Delsarte–Yudin bounds for 108 axes on ℝP⁷ with the image-screened repulsion 1/r − 1/√(r² + 0.16)

N = 108 undirected axes in ℝ⁸ act as classical particles. Two at an angle θ have the distance r = sin θ. The energy E sums 1/r − 1/√(r² + 0.16) over all 5778 pairs, and E₀ is its minimum.

Bounds are rounded outwards (lower ones down, upper ones up). Gaps come from the printed bounds, and shares of the gap are rounded so that they add up.

Write 1/r − 1/√(r² + 0.16) as f(t), with t = cos²θ. The zonal polynomials of ℝP⁷ are P₁ = (8t − 1)/7, P₂ = (40t² − 20t + 1)/21, P₃ = (896t³ − 840t² + 180t − 5)/231, P₄ = (3840t⁴ − 5376t³ + 2240t² − 280t + 5)/429, … By the addition theorem, each structure factor S_k = 1 + (1/54) Σ_pairs P_k(t) is a sum of squares. For h = Σ c_k P_k,
E = 5832 c₀ − 54 h(1) + Σ_pairs (f − h) + 54 Σ_(k≥1) c_k S_k,
so E₀ ≥ 5832 c₀ − 54 h(1) if h ≤ f and c₁, c₂, … ≥ 0.

Where should h touch f? The uniform moments are ⟨t^j⟩ = 1/8, 3/80, 1/64, … If S₁ to S_m vanished, a particle's 107 partners would have Σ t^j = 108⟨t^j⟩ − 1 = 25/2, 61/20, 11/16, … up to j = m. Rule m, the Gauss or Radau quadrature for these sums, puts w partners at each root t of a polynomial. As f's derivatives are nonnegative, its Hermite interpolant there is an h ≤ f. Each has c_k ≥ 0, and proves E₀ ≥ 54 Σ w f. The last column is the rule's own 1 + Σ w P_(m+1)(t), which no real configuration can make negative. All entries are calculated from the unrounded t and w.
m | polynomial | t (w) | f(t) | lower bound | S_(m+1)
1 | 214t − 25 | 0.117 (107) | 0.08500 | 491.1 | −3.0
2 | t(250t − 61) | 0 (55.77), 0.244 (51.23) | 0.07152, 0.1053 | 506.599 | 0.22
At m = 3, 240t² − 50t − 1 has a root outside (0, 1). Rule 2 has S₄ = 2.3, S₅ = 0.088, S₆ = 1.3, S₇ = 1.0, S₈ = 0.96, and nothing negative up to k = 14, so by duality those degrees add nothing.

For an explicit h of degree 2, round the nodes to 0, 0.25, 0.25 (doubled where h is tangent). Calculated unrounded and shown to 7 decimals, f's divided differences are
order 0: 0.0715233, 0.1064157, 0.1064157
order 1: 0.1395696, 0.1938197
order 2: 0.2170004
h = 0.0715233 + 0.1395696t + 0.2170004t(t − 0.25)
= 0.0715233 + 0.0853195t + 0.2170004t²
= 0.0903258 + 0.1695922 P₁ + 0.1139252 P₂.
Here f − h = t(t − 0.25)² f⁽³⁾(ξ)/6 ≥ 0, h(1) = 0.3738432 and E₀ ≥ 506.59.

The best of 1000 numerical descents has, numerically, 7 kinds of site, with t from 0 to 0.549. Its verified energy gives 506.599 ≤ E₀ ≤ 506.972. Random positions average 539.06, so the correlation energy (the amount that the upper bound saves) is 32.09. Relative to the correlation energy, the gap is 49% at degree 1 and 1.2% at 2.

Of the remaining gap of 0.373, Σ (f − h) supplies 76.0% (all shares are uncertified, and from unrounded values). Here the trial's pairs are assigned to the relaxed optimum's nearest shell in t:
r | partners, relaxed | partners, trial | share of gap
0.869 | 51.2 | 51.09 | 54.6%
1.000 | 55.8 | 55.91 | 21.4%
The S_k supply 24.0%. Forbidding P_k at degree 2 adds the last column to the relative gap. A 0 means zero within the solvers' tolerance.
k | c_k | relaxed S_k | trial S_k | share of gap | loss
1 | 0.169 | 0 | 0.0029 | 7.1% | 291%
2 | 0.112 | 0 | 0.010 | 16.9% | 48%

No slack term can exceed the gap, so a ground state has every r ≥ 0.41 (by interval bounds on the last f − h; the trial's least is 0.671) and S₁ ≤ 0.373/(54c₁) ≤ 0.041.